Two electrons and a repulsive charge in a hard sphere of radius 0.5

In atomic units two electrons have H = −½∇₁² − ½∇₂² + 1/r₁ + 1/r₂ + 1/r₁₂, in the continuum ball r < 0.5, with ψ = 0 at its wall. Enclose E, the lowest ¹S level.

Bounds are rounded outwards (lower ones, floors and orbital energies down, and upper ones and Ritz values up). Gaps and differences come from the printed numbers.

Inside the ball 1/r₁₂ ≥ 1, which leaves independent electrons. Their orbitals, bounded by local energies and named as in hydrogen, put floors under the first levels. The last column is an estimate from above, from the largest basis below.
level | orbitals | their energies | floor | Ritz value
1 | 1s 1s | 24.51, 24.51 | 50.02 | 52.44
2 | 2p 2p | 44.06, 44.06 | 89.12 | 91.84
3 | 1s 2s | 24.51, 85.12 | 110.63 | 113.61
4 | 3d 3d | 69.69, 69.69 | 140.38 | 143.09
5 | 2p 3p | 44.06, 124.04 | 169.10 | 172.28
Given a floor ρ under level 2, Temple's inequality is E ≥ ⟨H⟩ − variance/(ρ − ⟨H⟩) for ⟨H⟩ < ρ. Lehmann's method optimizes it, and can use any later floor that exceeds the previous level's Ritz value, as at levels 2, 3, 4 and 5.

Let x₁, x₂ and x₁₂ be the distances in units of the radius. Trial functions are (1 − x₁)(1 − x₂) times a polynomial Q in them.
Q = 1 has, in the unit ball, ⟨−½∇₁²⟩ = 5, ⟨1/x₁⟩ = 5/2 and ⟨1/x₁₂⟩ = 25/14. In H these count 8, 4 and 2 times, for both electrons. So ⟨H⟩ ≈ 40.000 + 10.000 + 3.571, and E ≤ 53.58. With variance 284.1, Temple subtracts 284.1/35.55: E ≥ 45.57, which is weaker than level 1's floor.
Q = 2 + (x₁ + x₂) has ⟨−½∇₁²⟩ = 643/127, ⟨1/x₁⟩ = 297/127 and ⟨1/x₁₂⟩ = 2377/1397. So ⟨H⟩ ≈ 40.504 + 9.354 + 3.403, and E ≤ 53.27. With variance 245.6, Temple subtracts 245.6/35.86: E ≥ 46.41, which is weaker than level 1's floor.
Q = 5 + 22(x₁ + x₂) + 4x₁₂ − 20(x₁² + x₂²) + 2x₁x₂ − x₁₂² has ⟨−½∇₁²⟩ ≈ 4.97796, ⟨1/x₁⟩ ≈ 2.31736 and ⟨1/x₁₂⟩ ≈ 1.67580. So ⟨H⟩ ≈ 39.824 + 9.269 + 3.352, and E ≤ 52.45. With variance 5.656, Temple subtracts 5.656/36.68: E ≥ 52.29.

All Q up to a given degree, with gaps relative to ⟨1/r₁₂⟩ ≈ 3.35:
degree | functions | level whose floor is used | Lehmann lower | Ritz upper | relative gap | seconds, given the integrals
0 | 1 | 2 | 45.5 | 53.6 | 2.4 | 0.007
1 | 3 | 2 | 47.3 | 53.24 | 1.8 | 0.01
2 | 7 | 2 | 52.359 | 52.4436 | 0.025 | 0.01
3 | 13 | 5 | 52.426 | 52.4368 | 0.0032 | 0.02
4 | 22 | 5 | 52.43357 | 52.433734 | 4.9e-5 | 0.02
5 | 34 | 5 | 52.433675 | 52.4337102 | 1.1e-5 | 0.02
7 | 70 | 5 | 52.43370512 | 52.433705497 | 1.1e-7 | 0.03
9 | 125 | 5 | 52.433705415 | 52.433705477 | 1.9e-8 | 0.05
11 | 203 | 5 | 52.433705458 | 52.433705475 | 5.1e-9 | 0.08
The first of these printed bounds to beat the floor 50.02 is at degree 2.

At degree 5, keeping only some powers of x₁₂, with the best Ritz value standing for E:
powers | functions | Lehmann | Ritz | E − Lehmann | Ritz − E
0 only | 12 | 52.34 | 52.486 | 0.094 | 0.052
0, 2, 4 | 20 | 52.417 | 52.4379 | 0.017 | 0.0042
0, 1 | 21 | 52.4329 | 52.43431 | 8.1e-4 | 6.0e-4

The best function's kinetic energy is 39.82, and the central charge contributes 9.262 (uncertified). As the radius varies:
radius | lower | upper
0.3 | 131.4904 | 131.4905
0.4 | 77.9665 | 77.9666
0.5 | 52.4337 | 52.4338
0.6 | 38.1547 | 38.1548